Delsarte–Yudin bounds for 120 axes on ℝP⁵ with the inverse-cube repulsion 1/r³

N = 120 undirected axes in ℝ⁶ act as classical particles. Two at an angle θ have the distance r = sin θ. The energy E sums 1/r³ over all 7140 pairs, and E₀ is its minimum.

Bounds are rounded outwards (lower ones down, upper ones up). Gaps come from the printed bounds, and shares of the gap are rounded so that they add up.

With t = cos²θ, a pair has f(t) = 1/(1 − t)^(3/2). The zonal polynomials of ℝP⁵ are P₁ = (6t − 1)/5, P₂ = (80t² − 48t + 3)/35, P₃ = (112t³ − 120t² + 30t − 1)/21, P₄ = (2304t⁴ − 3584t³ + 1680t² − 240t + 5)/165, … By the addition theorem, each structure factor S_k = 1 + (1/60) Σ_pairs P_k(t) is a sum of squares. For h = Σ c_k P_k,
E = 7200 c₀ − 60 h(1) + Σ_pairs (f − h) + 60 Σ_(k≥1) c_k S_k,
so E₀ ≥ 7200 c₀ − 60 h(1) if h ≤ f and c₁, c₂, … ≥ 0.

Where should h touch f? The uniform moments are ⟨t^j⟩ = 1/6, 1/16, 1/32, 7/384, … If S₁ to S_m vanished, a particle's 119 partners would have Σ t^j = 120⟨t^j⟩ − 1 = 19, 13/2, 11/4, 19/16, … up to j = m. Rule m, the Gauss or Radau quadrature for these sums, puts w partners at each root t of a polynomial. As f's derivatives are nonnegative, its Hermite interpolant there is an h ≤ f. Each has c_k ≥ 0, and proves E₀ ≥ 60 Σ w f. The last column is the rule's own 1 + Σ w P_(m+1)(t), which no real configuration can make negative. All entries are calculated from the unrounded t and w.
m | polynomial | t (w) | f(t) | lower bound | S_(m+1)
1 | 119t − 19 | 0.160 (119) | 1.298 | 9268 | −7.9
2 | t(38t − 13) | 0 (63.46), 13/38 (55.54) | 1.000, 1.874 | 10052 | −2.8
3 | 330t² − 163t + 8 | 0.055 (86.6), 0.439 (32.4) | 1.089, 2.378 | 10281.2 | 0.19
At m = 4 the rule needs w = −35 at t = 0. Rule 3 has S₅ = 3.7, S₆ = −1.1, S₇ = 1.5, S₈ = 1.1, S₉ = 1.1.

For an explicit h of degree 3, round the nodes to 0.05, 0.05, 0.45, 0.45 (doubled where h is tangent). Calculated unrounded and shown to 5 decimals, f's divided differences are
order 0: 1.07998, 1.07998, 2.45164, 2.45164
order 1: 1.70523, 3.42915, 6.68628
order 2: 4.3098, 8.14283
order 3: 9.58258
h = 1.07998 + 1.70523(t − 0.05) + 4.3098(t − 0.05)² + 9.58258(t − 0.05)²(t − 0.45)
= 0.99471 + 1.72942t − 0.96062t² + 9.58258t³
= 1.52236 + 3.95543 P₁ + 4.07156 P₂ + 1.79673 P₃.
Here f − h = (t − 0.05)²(t − 0.45)² f⁽⁴⁾(ξ)/24 ≥ 0, h(1) = 11.3461 and E₀ ≥ 10280.

Rule 3 violates S₆ ≥ 0. Linear programs go further, with h ≤ f proved in interval arithmetic.
degree | k > 3 held at S_k ≈ 0 | nearest shells t (w) with w ≥ 0.01, uncertified | lower bound | next S_k ≤ −0.002 (k ≤ 16) | seconds
6 | 6 | 0 (21.08), 0.081 (67.78), 0.448 (30.15) | 10293.0 | – | 0.04

The best of 1000 numerical descents has, numerically, 30 kinds of site, with t from 0 to 0.550. Its verified energy gives 10293.0 ≤ E₀ ≤ 10320.4. Random positions average 12121, so the correlation energy (the amount that the upper bound saves) is 1801. Relative to the correlation energy, the gap is 58% at degree 1, 15% at 2, 2.2% at 3 and 1.5% at 6.

Of the remaining gap of 27.4, Σ (f − h) supplies 72.7% (all shares are uncertified, and from unrounded values). Here the trial's pairs are assigned to the relaxed optimum's nearest shell in t:
r | partners, relaxed | partners, trial | share of gap
0.743 | 30.1 | 29.07 | 51.3%
0.959 | 67.8 | 56.53 | 18.7%
1.000 | 21.1 | 33.4 | 2.7%
The S_k supply 27.3%. Forbidding P_k at degree 6 adds the last column to the relative gap. A 0 means zero within the solvers' tolerance.
k | c_k | relaxed S_k | trial S_k | share of gap | loss
1 | 3.93 | 0 | 0.00057 | 0.5% | 154%
2 | 3.99 | 0 | 0.00084 | 0.7% | 51%
3 | 1.74 | 0 | 0.013 | 5.0% | 12%
4 | 0 | 0.44 | 0.78 | 0% | 0
5 | 0 | 2.9 | 2.2 | 0% | 0
6 | 0.207 | 0 | 0.46 | 21.1% | 0.66%

No slack term can exceed the gap, so a ground state has every r ≥ 0.3 (by interval bounds on the last f − h; the trial's least is 0.671) and S₁ ≤ 27.4/(60c₁) ≤ 0.12.